Zero-point isotope shift between ¹³⁸Ba²⁸Si and ¹³⁸Ba²⁹Si

The ³Σ⁻ state of ¹³⁸Ba²⁸Si, not rotating and with electron spin ignored, is modelled in cm⁻¹ on the whole line by

H = −0.877001 d²/dx² + V, V = 12940y² + 900y³ + 200y⁴ − 600y⁵, y = 1 − e⁻ˣ < 1.

Here x = 1.1(r − 3.062) for a bond length r in Å, and the reduced mass 23.2585 u gives the kinetic coefficient K = 0.877001. V was fitted to B3LYP/def2-TZVPP energies from 2.77 to 3.50 Å (rms error 0.6 cm⁻¹ about its unrounded minimum) and made to keep a single well outside that range; the rounded numbers define H.

For ¹³⁸Ba²⁹Si (reduced mass 23.9452 u) V is the same and K = 0.851851. With E(K) the lowest eigenvalue, bound Δ = E(0.877001) − E(0.851851), and the rms spread of r in ¹³⁸Ba²⁸Si. All claims are about this model, not about experiment.

Bounds, including derived ones and any figure marked "at least", are rounded outwards (lower ones down, upper ones up). Percentages of Δ come from the printed bounds, and ⟨V⟩ is the printed upper bound less the kinetic energy.

Sturm's theorem gives V ≥ 12613(y + 0.0003)² − 0.044, a Morse curve, so at each K used below

E(K) ≥ 1.0003√(12613K) − K/4 − 0.044.

This is 104.94 for ¹³⁸Ba²⁸Si and 103.42 for ¹³⁸Ba²⁹Si. The state exp(−px − be⁻ˣ) has kinetic energy Kp/2. For ¹³⁸Ba²⁸Si, p = 121.05 and b = 121.5 give 53.08049 and ⟨V⟩ ≈ 53.25239, so E ≤ 106.33288, with energy variance 0.3219. For ¹³⁸Ba²⁹Si, p = 122.85 and b = 123.3 give 52.32495 and ⟨V⟩ ≈ 52.47496, so E ≤ 104.79991, with energy variance 0.3124. From V ≥ 12600y², the next levels are at least 313.3 and 308.8. Temple's inequality subtracts 0.3219/206.97 and 0.3124/204.00, leaving the lower bounds 106.33131 and 104.79837.

Subtracting gives 0.1 ≤ Δ ≤ 3.0 with the Morse bound. But H is linear in K, so E(K) is concave, and the slope Δ/0.02515 lies between those of chords reaching a distance h further out on either side, to fictitious masses. Errors in E are then multiplied by 0.02515/h, while curvature costs more as h grows. With h = 0.4, the Morse formula gives E(1.277001) ≥ 126.58 and E(0.451851) ≥ 75.35, so

(126.58 − 106.33288)/0.4 ≤ Δ/0.02515 ≤ (104.79991 − 75.35)/0.4, or 1.27 ≤ Δ ≤ 1.86.

The table repeats this with three grades of bound on E, each also calculated at the fictitious masses. The last multiplies the trial state by a sextic in y (4 ms per mass), which gives [106.3323753, 106.3323754] and [104.7994159, 104.7994160] for the two real ones.

Δ from | Morse | Temple | Temple, 7 functions
subtraction | [0.1, 3.0] | [1.5314, 1.5346] | [1.5329593, 1.5329595]
h = 0.4 | [1.27, 1.86] | [1.37, 1.79] | [1.37, 1.79]
h = 0.1 | [1.11, 1.92] | [1.48, 1.60] | [1.48, 1.60]
h = 0.03 | [0.3, 2.7] | [1.507, 1.560] | [1.509, 1.559]
h = 0.009 | [−2.5, 5.4] | [1.513, 1.553] | [1.517, 1.549]
h = 0.002 | [−17, 19] | [1.501, 1.565] | [1.520, 1.546]

With the Morse bound, chords at h = 0.4 narrow the width from 189% of Δ to 38%. With Temple's, subtraction (0.21% of Δ) beats the best chords (2.6%, at h = 0.009). With 7 functions, subtraction (1.3×10⁻⁵% of Δ) beats the best chords (1.7%, at h = 0.002). The table's best ends give 1.5329593 ≤ Δ ≤ 1.5329595 cm⁻¹. The harmonic rule √12940·(√0.877001 − √0.851851) = 1.538589 is too high by at least 0.0056; less the Morse term 0.02515/4 it is 1.532302, too low by at least 0.00065.

The slope dE/dK is ⟨−d²/dx²⟩. Chords to K = 0.877001 ± 0.0009, with 11 functions, put it between 60.495 and 60.527, so Heisenberg's inequality gives Var x ≥ 1/(4·60.527). In the other direction, the sum rule Σₙ(Eₙ − E₀)|x₀ₙ|² = 0.877001 gives Var x ≤ 0.877001/(E₁ − E₀). From V ≥ 12660(y + 0.002)² − 2, E₂ ≥ 520, and Lehmann's method with 10 functions proves E₁ − E₀ ≥ 211.509. Dividing by the scale 1.1 Å⁻¹, the rms spread of r in ¹³⁸Ba²⁸Si lies in [5.842, 5.854] pm. A grid solution has 5.849 pm, with 0.36% of the sum rule beyond n = 1 (both uncertified). The harmonic value 5.83255 pm is too low by at least 0.0094 pm.

Gaps and ratios use the printed bounds unless stated. Intermediate decimals and uncertified values are each rounded from full precision.